Weighted clusters for the spin-1 bilinear-biquadratic model on the anisotropic kagome lattice, J = (0.6, 1), b = 0.8

Spins 1 sit on the infinite anisotropic kagome lattice. Its 2D cell has three sites (A, B1, B2), and B1(0,1) is B1 shifted by (0,1) cells. Each cell's six bonds form two symmetry classes:
class 1, J₁ = 0.6: A–B1, A–B1(0,1), A–B2, A–B2(−1,1) (making a connected net)
class 2, J₂ = 1: B1–B2, B1–B2(−1,0) (making chains)
H = Σ J [Sᵢ·Sⱼ + b (Sᵢ·Sⱼ)²] counts each bond once, with b = 0.8 and ħ = 1. Bound the ground-state energy per site, e.

Bounds are rounded outwards (lower ones down, upper ones up). Gaps and percentages come from the printed numbers.

Let c₁, c₂ be the means of ⟨S·S⟩ over each class and q₁, q₂ those of ⟨(S·S)²⟩ over each class. Then e = 0.8 c₁ + (2/3)c₂ + 0.64 q₁ + (8/15)q₂. One bond has S·S = −2, −1, 1 at total spin 0, 1, 2, with levels 0.72, −0.12, 1.08 in class 1; 1.2, −0.2, 1.8 in class 2. Term by term, e ≥ −(4/3) × 0.12 − (2/3) × 0.2 > −0.2934.

Any state bounds e from above. These repeat a unit along the given cell vectors, perhaps with commuting or disjoint gates on top, so that interval arithmetic can evaluate them on the infinite lattice.
optimized unit | repeated by | e ≤
three unentangled spins | (1,0) (0,1) | 1.0322
one 10-site and one 8-site cluster | (2,0) (1,−3) | 0.6674
one 9-site cluster joined by three 3-site gates | (1,1) (1,−2) | 0.5789

For Anderson's cluster bound, spread one cell's total couplings, 2.4 for c₁, 2 for c₂, 1.92 for q₁ and 1.6 for q₂, over the matching terms in a cluster, to make an operator W. Averaged over its symmetry copies, ⟨W⟩ = 3e in the ground state, so e ≥ λ/3 for its lowest eigenvalue λ. The weights can be tuned, and other terms added with weights that cancel over equivalent places, since neither changes that average. These are six of 46 clusters tried with tuned weights, each the best trade-off of bound and simplicity in its size range, except V, picked as a weaker contrast:
I, a class-1 bond with two of its five neighbours: A, B1, B2, A(0,−1)
II, B1 with its four neighbours: B1, A, A(0,−1), B2, B2(−1,0)
III, A with its four neighbours and two further sites: A, B1, B2, B1(0,1), B2(−1,1), B1(−1,1), A(−1,1)
IV, a class-1 bond with its five neighbours and one further site: A, B1, B2, B2(−1,1), B1(0,1), B2(−1,0), A(0,−1), B1(1,0)
V, a hexagon with two of its six neighbours: A, B2, B1(1,0), A(1,0), B2(0,1), B1(0,1), A(0,1), A(1,−1)
VI, a triangle with its six neighbours: A, B1, B2, A(0,−1), A(1,−1), B1(1,0), B2(−1,0), B1(0,1), B2(−1,1)

The table has certified lower bounds on e, with the number of free weights in brackets. The gap is from a row's best bound to the best trial state's energy, relative to 0.9855, that state's depth below the infinite-temperature energy 352/225.
cluster | sites | bonds by class | equal weights | tuned weights | added pair terms | added four-site terms | gap | seconds
I | 4 | 3+1 | −0.0125 | 0.0838 (4) | none free | none free | 50% | 0.1
II | 5 | 4+2 | 0.2001 | 0.3862 (2) | none free | none free | 20% | 0.2
III | 7 | 6+3 | 0.1819 | 0.4007 (14) | 0.4014 (20) | 0.4019 (35) | 18% | 2
IV | 8 | 6+4 | 0.1717 | 0.4049 (16) | 0.4053 (30) | 0.4065 (87) | 17% | 8
V | 8 | 8+2 | 0.1322 | 0.1775 (2) | none free | none free | 41% | 0.6
VI | 9 | 8+4 | 0.1132 | 0.4130 (10) | 0.4130 (12) | not run | 17% | 4
On VI, tuned weights close 64% of the gap from 0.1132 and added pair terms none. The 7 sites of III beat the 8 of V by 0.2244.

Number the sites of VI from 1 to 9. Each row's terms share its weight evenly.
for | terms | equal weight | mean in a ground state of that W | tuned weight
c₁ | 1–2, 1–3 | 0.6 | −0.227 | 1.2456
c₁ | 1–8, 1–9 | 0.6 | −0.963 | 0.3168
c₁ | 2–4, 3–5 | 0.6 | −0.929 | 0.9251
c₁ | 4–7, 5–6 | 0.6 | −1.000 | −0.0875
c₂ | 2–3 | 0.5 | −0.370 | 0.9957
c₂ | 2–7, 3–6 | 1 | −0.946 | 1.0127
c₂ | 8–9 | 0.5 | −1.000 | −0.0084
q₁ | 1–2, 1–3 | 0.48 | 1.308 | 0.949
q₁ | 1–8, 1–9 | 0.48 | 1.022 | 0.2772
q₁ | 2–4, 3–5 | 0.48 | 1.039 | 0.8103
q₁ | 4–7, 5–6 | 0.48 | 1.001 | −0.1165
q₂ | 2–3 | 0.4 | 1.292 | 0.7725
q₂ | 2–7, 3–6 | 0.8 | 1.035 | 0.8358
q₂ | 8–9 | 0.4 | 1.000 | −0.0083
Equal weights let c₁ be −1.000 on 4–7 but −0.227 on the equivalent 1–2. Tuning gives these two terms the weights −0.044 and 0.62, and both means become −0.641 in a mixture of the tuned W's lowest states. For total Sᶻ = 1, 2, 3, 4, 5, W's lowest levels are 1.2391, 1.2391, 1.2391, 1.2425, 1.3183, and no other sector goes below the least of them. With these rounded weights, interval Cholesky factorization proves W ≥ 1.2391, so e ≥ 0.4130.

So 0.4130 ≤ e ≤ 0.5789, which is 0.4533 to 0.6192 below the unentangled state's 1.0322. Diagonalizing 12 sites with periods (2,0) (1,−2) gives an uncertified 0.4490.
uncertified mean | optimum of cluster VI | best trial state | difference × coefficient in e
c₁ | −0.6414 | −0.5256 | 0.0926
c₂ | −0.6691 | −0.6198 | 0.0329
q₁ | 1.1677 | 1.1885 | 0.0133
q₂ | 1.1718 | 1.2224 | 0.0270
The last column adds up to 0.1658, which differs from cluster VI's gap of 0.1659 owing to rounding.

Retuning cluster IV, without added terms, at other values of b gives these bounds, beside its uncertified means:
b | e ≥ | c₁ | c₂ | q₁ | q₂
0.2 | −0.7142 | −0.66 | −0.90 | 1.29 | 1.58
0.4 | −0.3161 | −0.69 | −0.80 | 1.25 | 1.36
0.6 | 0.0542 | −0.67 | −0.73 | 1.21 | 1.24
1 | 0.7411 | −0.61 | −0.64 | 1.13 | 1.12
1.2 | 1.0668 | −0.57 | −0.61 | 1.10 | 1.09
1.6 | 1.6977 | −0.52 | −0.56 | 1.06 | 1.05
Used as a trial state at another b, the original ground state has energy e + (0.8 q₁ + (2/3)q₂)(b − 0.8), which can't be below that row's bound. Since e ≤ 0.5789, b = 0.2 gives 0.8 q₁ + (2/3)q₂ ≤ (−0.7142 − 0.5789)/(−0.6) ≤ 2.156.